Order of two Bloch levels at M in a tetragonal lattice with space group P4/nmm

A particle in the infinite continuum has H = −∇² + V, with

V = 0.8 C₁ + 0.6 C₂
C₁ = sin x sin z + sin y sin z
C₂ = sin x sin 2z + sin y sin 2z

The coordinates are the phases bᵢ·r of the cell's reciprocal basis, so ∇² = ∂x² + ∂y² + 0.75∂z², with energies in units of ħ²b₁²/2m. Reciprocal vectors G = (h, j, l) have integer entries, and |G|² = h² + j² + 0.75l².

At Bloch vector k = (1/2, 1/2, 0), sector A is even under (x, y, z) → (−x + π, y, z), and odd under (−y, x + π, −z). Sector B is even under (−y + π, −x + π, z), and odd under (−x + π, y, z). Bound their lowest levels, E_A and E_B, and Δ = E_B − E_A.

Bounds are rounded outwards (lower ones down, upper ones up), and each term in a sum's upper bound is rounded up. Percentages and bounds on Δ come from the printed numbers.

Term by term V ≥ −(0.8×2 + 0.6×2) = −2.8, and subdividing the cell proves V ≥ v = −2.44.

Sector A has symmetrized waves of kinetic energy 0.5, 1.25, 2.5, …, of which three are needed.

function | kinetic energy t | mean square
f₁ = cos(x/2 + y/2) + sin(x/2 − y/2) | 0.5 | 1
f₂ = [sin(3x/2 + y/2) − cos(3x/2 − y/2) + sin(x/2 + 3y/2) + cos(x/2 − 3y/2)] sin z | 3.25 | 1
f₃ = [sin(3x/2 + y/2) − cos(3x/2 − y/2) + sin(x/2 + 3y/2) + cos(x/2 − 3y/2)] sin 2z | 5.5 | 1

C₁f₁ = (1/2) f₂
C₂f₁ = (1/2) f₃
Vf₁ = 0.4 f₂ + 0.3 f₃

So f₁ has energy θ = 0.5, and squared couplings (after normalization) w₂ = 0.4² = 0.16 and w₃ = 0.3² = 0.09. W = V − v is nonnegative with mean 2.44 in f₁, so Cauchy–Schwarz gives W ≥ |Wf₁⟩⟨Wf₁|/⟨f₁, Wf₁⟩ (Aronszajn). This rank-one term lifts the lowest level of −∇² + v from −1.94 to at least E, for any E between that and the next level, −1.19, at which Σ w/(t + v − E) ≤ 2.44²/(E + 1.94) − 2.44. At E = −1.2 the left side is 0.16/2.01 + 0.09/4.26 ≤ 0.080 + 0.022 = 0.102 and the right is at least 5.605, so E_A ≥ −1.2. V averages 0 in f₂, so f₁ + u f₂ has energy (0.5 + 0.8 u + 3.25 u²)/(1 + u²), and u = −0.14 gives E_A ≤ 0.45.

Sector B starts at t = 0.5, 1.25, 1.25, …, of which five are needed.

function | t | mean square
g₁ = sin(x/2 + y/2) − cos(x/2 − y/2) | 0.5 | 1
g₂ = sin(x/2 + y/2) sin z − cos(x/2 − y/2) sin z | 1.25 | 1/2
g₃ = [cos(3x/2 + y/2) + sin(3x/2 − y/2) + cos(x/2 + 3y/2) − sin(x/2 − 3y/2)] sin z | 3.25 | 1
g₄ = sin(x/2 + y/2) sin 2z − cos(x/2 − y/2) sin 2z | 3.5 | 1/2
g₅ = [cos(3x/2 + y/2) + sin(3x/2 − y/2) + cos(x/2 + 3y/2) − sin(x/2 − 3y/2)] sin 2z | 5.5 | 1

C₁g₁ = −g₂ − (1/2) g₃
C₂g₁ = −g₄ − (1/2) g₅
Vg₁ = −0.8 g₂ − 0.4 g₃ − 0.6 g₄ − 0.3 g₅

Here θ = 0.5, and w₂ = 0.8²/2 = 0.32, w₃ = 0.4² = 0.16, w₄ = 0.6²/2 = 0.18 and w₅ = 0.3² = 0.09. Now W has mean 2.44, and E = −1.25 lies between −1.94 and −1.19. The sum is 0.32/0.06 + 0.16/2.06 + 0.18/2.31 + 0.09/4.31 ≤ 5.334 + 0.078 + 0.078 + 0.021 = 5.511, against 2.44²/0.69 − 2.44 ≥ 6.188, so E_B ≥ −1.25. V averages 0 in g₂, so g₁ + u g₂ has energy (0.5 − 0.8 u + 0.625 u²)/(1 + 0.5 u²), and u = 0.76 gives E_B ≤ 0.20.

So far −1.7 ≤ Δ ≤ 1.4, which leaves the order open. Now let P project on a sector's n functions of least kinetic energy, listed above or not. Ritz's upper bound ignores the rest. Schur's lower bound keeps the couplings to them, but lowers V to −2.44 among them. Aronszajn's lowers W = V + 2.44 ≥ 0 to WP(PWP)⁻¹PW, and also bounds the second level, which Temple's inequality needs.

sector | n | Ritz (upper) | Schur | Aronszajn | Temple | (upper − best lower)/splitting | time
A | 1 | 0.50 | −1.20 | −1.20 | no bound | 393% | 4 ms
A | 3 | 0.50 | 0.16 | 0.21 | −0.31 | 67% | 4 ms
A | 7 | 0.440 | 0.396 | 0.399 | 0.290 | 9.5% | 4 ms
A | 16 | 0.41689 | 0.41591 | 0.41594 | 0.40712 | 0.22% | 5 ms
A | 36 | 0.416148 | 0.416119 | 0.416120 | 0.415641 | 0.0065% | 7 ms
A | 81 | 0.41612363 | 0.41612343 | 0.41612343 | 0.41611753 | 4.6×10⁻⁵% | 17 ms
B | 1 | 0.50 | −1.38 | −1.25 | no bound | 404% | 4 ms
B | 3 | 0.18 | −0.30 | −0.22 | no bound | 92% | 4 ms
B | 8 | 0.027 | −0.041 | −0.035 | −0.213 | 14% | 4 ms
B | 18 | −0.0112 | −0.0187 | −0.0183 | −0.0608 | 1.6% | 5 ms
B | 41 | −0.01666 | −0.01702 | −0.01700 | −0.02090 | 0.079% | 8 ms
B | 96 | −0.01695826 | −0.01695911 | −0.01695909 | −0.01697917 | 0.00019% | 21 ms

Hence −0.43308272 ≤ Δ ≤ −0.43308169, and B is lower. Among all the levels at this k (uncertified), E_A is shared by bands 3 and 4 and E_B is shared by bands 1 and 2.

First-order perturbation theory gives Δ = 0, missing the splitting. Second order gives 0.5 − 0.16/2.75 − 0.09/5 ≈ 0.4238 for A, which is provably too high, by about 1.8% of |Δ|. For B it gives 0.5 − 0.32/0.75 − 0.16/2.75 − 0.18/3 − 0.09/5 ≈ −0.0628, which is provably too low, by about 11% of |Δ|.

Against E_B ≈ −0.0170, at n = 8 the Ritz value, 0.0261, is 0.0431 too high and the Schur bound, −0.0406, is 0.0236 too low. The omitted part of the state has mean kinetic energy 6.1 and mean potential −0.6 (uncertified), where the bound assumes −2.44. Giving every omitted function the least of their kinetic energies, 4.5, makes the Schur bound −0.0931, which multiplies its error by 3.2. Using the floor −2.8 instead makes the Schur bound −0.0485, which multiplies its error by 1.3.